A one-dimensional mixture of three Bose gases with contact repulsion

Spinless particles fill an infinite line, with ħ = 1, total density 1 and pair potentials λc δ(x − x′). We bound the ground-state energy per particle, E, at λ = 0.05, 0.1, 1 and 5.

Species | Density | Mass | c with A | c with B | c with C
A (boson) | 0.2 | 1 | 6 | 1 | 0
B (boson) | 0.6 | 0.5 | 1 | 6 | 4
C (boson) | 0.2 | 1 | 0 | 4 | 5

Bounds on E and e(γ) are rounded outwards (lower ones down, upper ones up). Gaps come from the printed numbers.

A Lieb–Liniger gas of density n, inverse mass μ and coupling g has the energy density μn³e(γ)/2, with γ = g/(μn). Here e rises from γ at weak coupling to π²/3, and is enclosed from its integral equation, at the unrounded γ. The lowest state of any symmetry is bosonic, so this is a lower bound for any set of species that share μ and g. Split H into such pieces, where the μ's of those that hold a species add to at most its 1/mass, and the g's of those that hold a pair to at most its λc. The pieces' energies add to a lower bound.

λ | Piece | n | μ | g | γ | e(γ) ≥ | Energy
0.05 | AB | 0.8 | 0.44 | 0.05 | 0.142 | 0.12063 | 0.013588
0.05 | BC | 0.8 | 0.966 | 0.2 | 0.259 | 0.20723 | 0.051247
0.05 | A | 0.2 | 0.56 | 0.25 | 2.23 | 1.1281 | 0.002527
0.05 | B | 0.6 | 0.594 | 0.05 | 0.140 | 0.11926 | 0.007651
0.05 | C | 0.2 | 0.034 | 0.05 | 7.35 | 2.0810 | 0.000283
So E ≥ 0.07529.
0.1 | AB | 0.8 | 0.45 | 0.1 | 0.278 | 0.2206 | 0.02541
0.1 | BC | 0.8 | 0.993 | 0.4 | 0.504 | 0.3681 | 0.09357
0.1 | A | 0.2 | 0.55 | 0.5 | 4.55 | 1.689 | 0.00372
0.1 | B | 0.6 | 0.557 | 0.1 | 0.299 | 0.2355 | 0.01417
0.1 | C | 0.2 | 0.007 | 0.1 | 71.4 | 3.113 | 0.00009
So E ≥ 0.1369.
1 | AB | 0.8 | 0.59 | 1 | 2.12 | 1.090 | 0.1646
1 | BC | 0.8 | 1 | 4 | 5.00 | 1.768 | 0.4526
1 | A | 0.2 | 0.41 | 5 | 61.0 | 3.084 | 0.0051
1 | B | 0.6 | 0.41 | 1 | 4.07 | 1.597 | 0.0707
So E ≥ 0.693. Unused coupling: CC 1.
5 | AB | 0.8 | 0.88 | 5 | 7.10 | 2.053 | 0.4625
5 | BC | 0.8 | 1 | 20 | 25.0 | 2.823 | 0.7227
5 | A | 0.2 | 0.12 | 25 | 1040 | 3.277 | 0.0016
5 | B | 0.6 | 0.12 | 5 | 69.4 | 3.108 | 0.0403
So E ≥ 1.227. Unused coupling: CC 5.

From above, a group of species shares one Lieb–Liniger wavefunction, with μ averaged over its particles and g over its pairs. Groups that overlap are independent, and add the mean field λc n n′ for each two of their species. Separate domains divide the line; n is then the density inside one, and its energy is weighted by its share.

λ | Group | Domain (share) | n | μ | g | γ | e(γ) ≤ | Energy
0.05 | A | 1 (1) | 0.2 | 1 | 0.3 | 1.50 | 0.86236 | 0.003449
0.05 | BC | 1 (1) | 0.8 | 1.75 | 0.259375 | 0.185 | 0.15365 | 0.068835
Mean field adds 0.006000, so E ≤ 0.07829.
0.1 | A | 1 (1) | 0.2 | 1 | 0.6 | 3.00 | 1.3522 | 0.00541
0.1 | BC | 1 (1) | 0.8 | 1.75 | 0.51875 | 0.371 | 0.28366 | 0.12708
Mean field adds 0.01200, so E ≤ 0.1445.
1 | A | 1 (1) | 0.2 | 1 | 6 | 30.0 | 2.894 | 0.0116
1 | BC | 1 (1) | 0.8 | 1.75 | 83/16 | 3.71 | 1.522 | 0.6819
Mean field adds 0.1200, so E ≤ 0.814.
5 | A | 1 (0.26) | 10/13 | 1 | 30 | 39.0 | 2.978 | 0.1762
5 | C | 1 (0.26) | 10/13 | 1 | 25 | 32.5 | 2.921 | 0.1728
5 | B | 2 (0.74) | 30/37 | 2 | 30 | 18.5 | 2.686 | 1.0595
So E ≤ 1.409.

Method | λ = 0.05 | λ = 0.1 | λ = 1 | λ = 5
E ≥, pieces of one species (0.02 s per λ) | 0.04988 | 0.0893 | 0.404 | 0.635
E ≥, pieces of up to two species (0.05 s) | 0.07529 | 0.1369 | 0.693 | 1.227
E ≥, pieces of up to three species (0.05 s) | 0.07529 | 0.1369 | 0.693 | 1.227
E ≤, all independent | 0.07989 | 0.1494 | 1.005 | 3.636
E ≤, one group | 0.08184 | 0.1537 | 0.939 | 1.943
E ≤, all apart | 0.11962 | 0.2205 | 1.173 | 2.072
E ≤, best grouping | 0.07829 | 0.1445 | 0.814 | 1.409
best gap/upper bound | 3.8% | 5.3% | 15% | 13%